Ground-state conditions on ⟨ZZ⟩ for the transverse-field Ising ferromagnet on the square-hexagon-dodecagon lattice with the diameters of its hexagons, J = (−1, −1, −1, −1), h = 1.2

Spins 1/2 with Pauli matrices X, Y, Z sit on the infinite square-hexagon-dodecagon lattice with the diameters of its hexagons. Its 2D cell has twelve sites (A1 to A12), and A8(0,1) is A8 shifted by (0,1) cells. Each cell's 24 bonds form four symmetry classes:
class 1, J₁ = −1: A1–A12, A2–A7, A3–A11, A4–A5, A6–A10, A8–A9 (making dimers)
class 2, J₂ = −1: A1–A8(0,1), A2–A4, A3–A6(1,0), A5–A7, A9–A12(0,−1), A10–A11(−1,0) (making dimers)
class 3, J₃ = −1: A1–A2, A3–A7, A4–A10, A5–A9, A6–A8, A11–A12 (making dimers)
class 4, J₄ = −1: A1–A3, A2–A11, A4–A8, A5–A6, A7–A12, A9–A10 (diameters, making dimers)
H = Σ J ZᵢZⱼ − h Σ Xᵢ counts each bond once, with h = 1.2. Bound z₄, the mean of ⟨ZZ⟩ over the class-4 bonds, from both sides, for every periodic state that has the least energy per site, e.

Bounds and ranges are rounded outwards (lower ends down, upper ends up). Widths and percentages come from the printed numbers.

Let z₁, z₂, z₃, z₄ be the means of ⟨ZZ⟩ over each class and x that of ⟨X⟩ over the sites. Then e = −0.5 z₁ − 0.5 z₂ − 0.5 z₃ − 0.5 z₄ − 1.2 x. A ground state is stationary, ⟨[H, O]⟩ = 0 for any local O. It is also stable, ⟨P†[H, P]⟩ ≥ 0, as no local operator P can lower its energy (Bratteli–Kishimoto–Robinson). Both conditions are linear in the state, so they survive averaging over symmetries.

Call A1 site 0 and its neighbours A12, A8(0,1), A2, A3 sites 1 to 4. Then
  [H, Z₀]/2i = 1.2 Y₀
  [H, Y₀]/2i = −1.2 Z₀ + X₀Z₁ + X₀Z₂ + X₀Z₃ + X₀Z₄
For P = aZ₀ + ibY₀, stability reads a²(1.2 x) + 2ab(1.2) + b²(1.2 x + z₁ + z₂ + z₃ + z₄) ≥ 0 for all real a and b. So x > 0 and, since |⟨ZZ⟩| ≤ 1, the determinant gives 1.2 x² + 4x ≥ 1.2. That alone proves x ≥ 0.276.
Stationarity of Y₀Z₁, with equivalent strings merged, is
  x + 1.2 ⟨Y₀Y₁⟩ − 1.2 z₁ + ⟨X₀Z₁Z₂⟩ + ⟨X₀Z₁Z₃⟩ + ⟨X₀Z₁Z₄⟩ = 0.

Any state bounds e from above. These repeat a unit along the given cell vectors, perhaps with commuting or disjoint gates on top, so that interval arithmetic can evaluate them on the infinite lattice.
optimized unit | repeated by | e ≤
twelve unentangled spins | (1,0) (0,1) | −2.18 + 10⁻⁶
twelve spins with 24 commuting gates exp(−iθSᶻSᶻ), one a bond, in local axes | (1,0) (0,1) | −2.1813
one 12-site cluster | (1,0) (0,1) | −2.1811
one 12-site cluster joined by two 4-site gates | (1,0) (0,1) | −2.1813

The matrix ⟨P†Q⟩ over any list of operators is positive semidefinite in every state. A ground state averaged over symmetries keeps its energy, so entries can be equated under translations and 12 point operations, and many vanish or coincide by spin symmetries and time reversal. Optimizing over the remaining entries, or moments, is a semidefinite program, whose dual certificate is verified in interval arithmetic. The list is centred on A1, with 1 included, and reach is the sum of an operator's sites' distances from the centre, in bonds. This positivity uses X, Y, Z to reach 2 (36); H's own bond strings to reach 3 (16); other Pauli strings on bonds to reach 1 (32); products of spins two steps apart to reach 2 (117). Stability uses X, Y, Z to reach 1 (15); bond strings to reach 1 (36). The equations come from those short products O of two listed operators whose commutator needs no new moment. Each row minimizes and maximizes z₄, and also e where no trial energy is assumed.
row | constraints | moments | equations | z₄ | width, of the possible 2 | e | seconds for z₄
1 | positivity, and e at most the unentangled state's | 1303 | 0 | 0.878 to 0.929 | 2.6% | ≥ −2.1831 | 4
2 | positivity, and e at most the best trial state's | 1303 | 0 | 0.885 to 0.924 | 2.0% | ≥ −2.1831 | 4
3 | positivity and stationarity, with no trial state | 1303 | 47 | −0.964 to 0.964 | 96% | −2.1826 to 2.1826 | 3
4 | row 3, and stability for P on one site | 1303 | 47 | −0.085 to 0.911 | 50% | −2.1826 to −1.2362 | 3
5 | row 3, and stability for sums of one-site operators | 1303 | 47 | 0.044 to 0.910 | 43% | −2.1826 to −1.3512 | 3
6 | row 5, with bond strings in those sums | 1303 | 47 | 0.479 to 0.909 | 22% | −2.1826 to −1.5535 | 4
7 | row 6 without stationarity | 1303 | 0 | 0.315 to 0.909 | 30% | −2.1829 to −1.4871 | 4
8 | row 6, and e at most the best trial state's | 1303 | 47 | 0.901 to 0.909 | 0.40% | ≥ −2.1826 | 4
9 | row 8 with longer lists | 3459 | 203 | 0.905 to 0.908 | 0.15% | ≥ −2.1818 | 48

Row 9 takes X, Y, Z to reach 3 (66); three-spin products to reach 2 (162) for positivity and X, Y, Z to reach 2 (36) for stability. The trial energy alone (row 2) leaves a window of 0.039, stability and stationarity alone (row 6) leave 0.43, and together (row 8) they leave 0.008. With no wavefunction at all, the conditions prove e ≤ −1.5535, which is weaker than even the unentangled state.

The rows' certificates aren't printed. Row 9 gives the best lower bound on e, and a trial state the best upper one. So −2.1818 ≤ e ≤ −2.1813. Quantum Monte Carlo on 768 sites at temperature 1/10 gives an uncertified −2.1819 ± 0.0004, which is 0.0001 below the lower bound, but within its error of it.
The result is 0.905 ≤ z₄ ≤ 0.908, from row 9. The unentangled state has 0.910, which is ruled out, and the best trial state has 0.908. Row 8 also bounds other symmetry-averaged means:
mean | proved range
z₁ | 0.902 to 0.909
z₂ | 0.901 to 0.909
z₃ | 0.901 to 0.909
ZZ on A1–A9(0,1) (2 steps apart) | 0.898 to 0.907
ZZ on A1–A7 (2 steps apart) | 0.899 to 0.907
ZZ on A1–A5 (3 steps apart) | 0.897 to 0.908

At other fields, row 6 needs no trial state to give:
h | z₄ | e | width of e's range, relative to its lower end
0.45 | 0.345 to 0.988 | −2.0254 to −0.9970 | 51%
0.7 | 0.609 to 0.970 | −2.0616 to −1.1559 | 44%
0.95 | 0.550 to 0.943 | −2.1138 to −1.3456 | 36%
1.45 | 0.422 to 0.865 | −2.2686 to −1.7674 | 22%
1.7 | 0.376 to 0.812 | −2.3726 to −1.9856 | 16%
2.2 | 0.300 to 0.676 | −2.6384 to −2.4332 | 7.8%